The binding threshold of a well with an algebraic tail in two dimensions

(a) A particle in two dimensions has H = −∇² + V with V = gP and P = 1/(1 + r²) − (5/2)/(1 + r²)³ (ħ²/2m = 1). Enclose the coupling g* > 0 above which it has a negative level with angular momentum ℓ = 1.
(b) As in (a), with ℓ = 2.
(c) As in (a), with ℓ = 3.

Bounds are rounded outwards (lower ones down, upper ones up). Gaps and percentages come from the rounded numbers as printed.

(a) Writing ψ = re^(iθ)f(r) makes f a radial function in 4 dimensions, with ∇²f = f″ + 3f′/r and weight r³. Put y = 1/(1 + r²) ∈ (0, 1], so that y′ = −2ry², r² = 1/y − 1 and P = y − 5y³/2. For real W(r), integrating ‖f′ + Wf‖² by parts gives H = A†A + U, with A = d/dr + W and U = V + div W − W², where div W = W′ + 3W/r. As A†A ≥ 0, H ≥ inf U, and a number lies under U if the difference can be written with no negative term. If U ≥ 0 at some g, nothing binds there or at any smaller g.

At g = 25, W = r(6y + 7y²/2) has
  div W = 12y + 12y² + 14y³ and W² = 36y + 6y² − 119y³/4 − 49y⁴/4
  U = y + 6y² − 75y³/4 + 49y⁴/4 = y(y − 4/5)²(1/20 + 49y/4) + (4/5)y(y − 11/10)² ≥ 0
so g* ≥ 25.

Take f = (1 + y)φ with φ = y⁴. Averaging over the normalized φ², ⟨yⁿ⁺¹⟩/⟨yⁿ⟩ = (n + 6)/(n + 8), so ⟨y⟩ = 3/4, ⟨y²⟩ = 7/12, ⟨y³⟩ = 7/15, ⟨y⁴⟩ = 21/55 and ⟨y⁵⟩ = 7/22. Then
  kinetic = ⟨64y + 96y² − 60y³ − 100y⁴⟩ = 48 + 56 − 28 − 420/11 = 416/11
  potential/g = ⟨y + 2y² − 3y³/2 − 5y⁴ − 5y⁵/2⟩ = 3/4 + 7/6 − 7/10 − 21/11 − 35/44 = −491/330
so it binds once g > (416/11)/(491/330) = 12480/491, and g* ≤ 12480/491 < 25.42.

So 25.00 ≤ g* ≤ 25.42, a gap of 1.7% of g* itself. Numerically (uncertified) g* ≈ 25.376. On the same scale the lower bound misses it by 1.5%, and the upper by 0.17%.

(b) Writing ψ = r²e^(2iθ)f(r) makes f a radial function in 6 dimensions, with ∇²f = f″ + 5f′/r and weight r⁵. For real W(r), integrating ‖f′ + Wf‖² by parts gives H = A†A + U, with A = d/dr + W and U = V + div W − W², where div W = W′ + 5W/r.

At g = 31, W = 31ry/4 has
  div W = 31y + 31y²/2 and W² = 961y/16 − 961y²/16
  U = 31y/16 + 1209y²/16 − 155y³/2 = y(1 − y)(31/16 + 155y/2) ≥ 0
so g* ≥ 31.

At g = 61, W = r(10y + 11y²/2) has
  div W = 40y + 31y² + 22y³ and W² = 100y + 10y² − 319y³/4 − 121y⁴/4
  U = y + 21y² − 203y³/4 + 121y⁴/4 = (121/4)y²(y − 203/242)² + y(1 − 553y/1936) ≥ 0
so g* ≥ 61.

Take f = φ = y⁷. Averaging over the normalized φ², ⟨yⁿ⁺¹⟩/⟨yⁿ⟩ = (n + 11)/(n + 14), so ⟨y⟩ = 11/14, ⟨y²⟩ = 22/35 and ⟨y³⟩ = 143/280. Then
  kinetic = ⟨196y − 196y²⟩ = 154 − 616/5 = 154/5
  potential/g = ⟨y − 5y³/2⟩ = 11/14 − 143/112 = −55/112
so it binds once g > (154/5)/(55/112) = 1568/25, and g* ≤ 1568/25 = 62.72.

So 61.00 ≤ g* ≤ 62.72, a gap of 2.7% of g* itself. Numerically (uncertified) g* ≈ 62.570. On the same scale the lower bounds 31.00 and 61.00 miss it by 50% and 2.5%, and the upper by 0.24%.

(c) Writing ψ = r³e^(3iθ)f(r) makes f a radial function in 8 dimensions, with ∇²f = f″ + 7f′/r and weight r⁷. For real W(r), integrating ‖f′ + Wf‖² by parts gives H = A†A + U, with A = d/dr + W and U = V + div W − W², where div W = W′ + 7W/r.

At g = 58, W = 11ry has
  div W = 66y + 22y² and W² = 121y − 121y²
  U = 3y + 143y² − 145y³ = y(1 − y)(2 + 145y) + y ≥ 0
so g* ≥ 58.

At g = 113, W = r(13y + 9y²) has
  div W = 78y + 62y² + 36y³ and W² = 169y + 65y² − 153y³ − 81y⁴
  U = 22y − 3y² − 187y³/2 + 81y⁴ = 81y²(y − 3/4)² + 28y(y − 111/128)² + 3865y/4096 ≥ 0
so g* ≥ 113.

Take f = φ = y¹⁰. Averaging over the normalized φ², ⟨yⁿ⁺¹⟩/⟨yⁿ⟩ = (n + 16)/(n + 20), so ⟨y⟩ = 4/5, ⟨y²⟩ = 68/105 and ⟨y³⟩ = 204/385. Then
  kinetic = ⟨400y − 400y²⟩ = 320 − 5440/21 = 1280/21
  potential/g = ⟨y − 5y³/2⟩ = 4/5 − 102/77 = −202/385
so it binds once g > (1280/21)/(202/385) = 35200/303, and g* ≤ 35200/303 < 116.18.

So 113.00 ≤ g* ≤ 116.18, a gap of 2.7% of g* itself. Numerically (uncertified) g* ≈ 116.048. On the same scale the lower bounds 58.00 and 113.00 miss it by 50% and 2.6%, and the upper by 0.11%.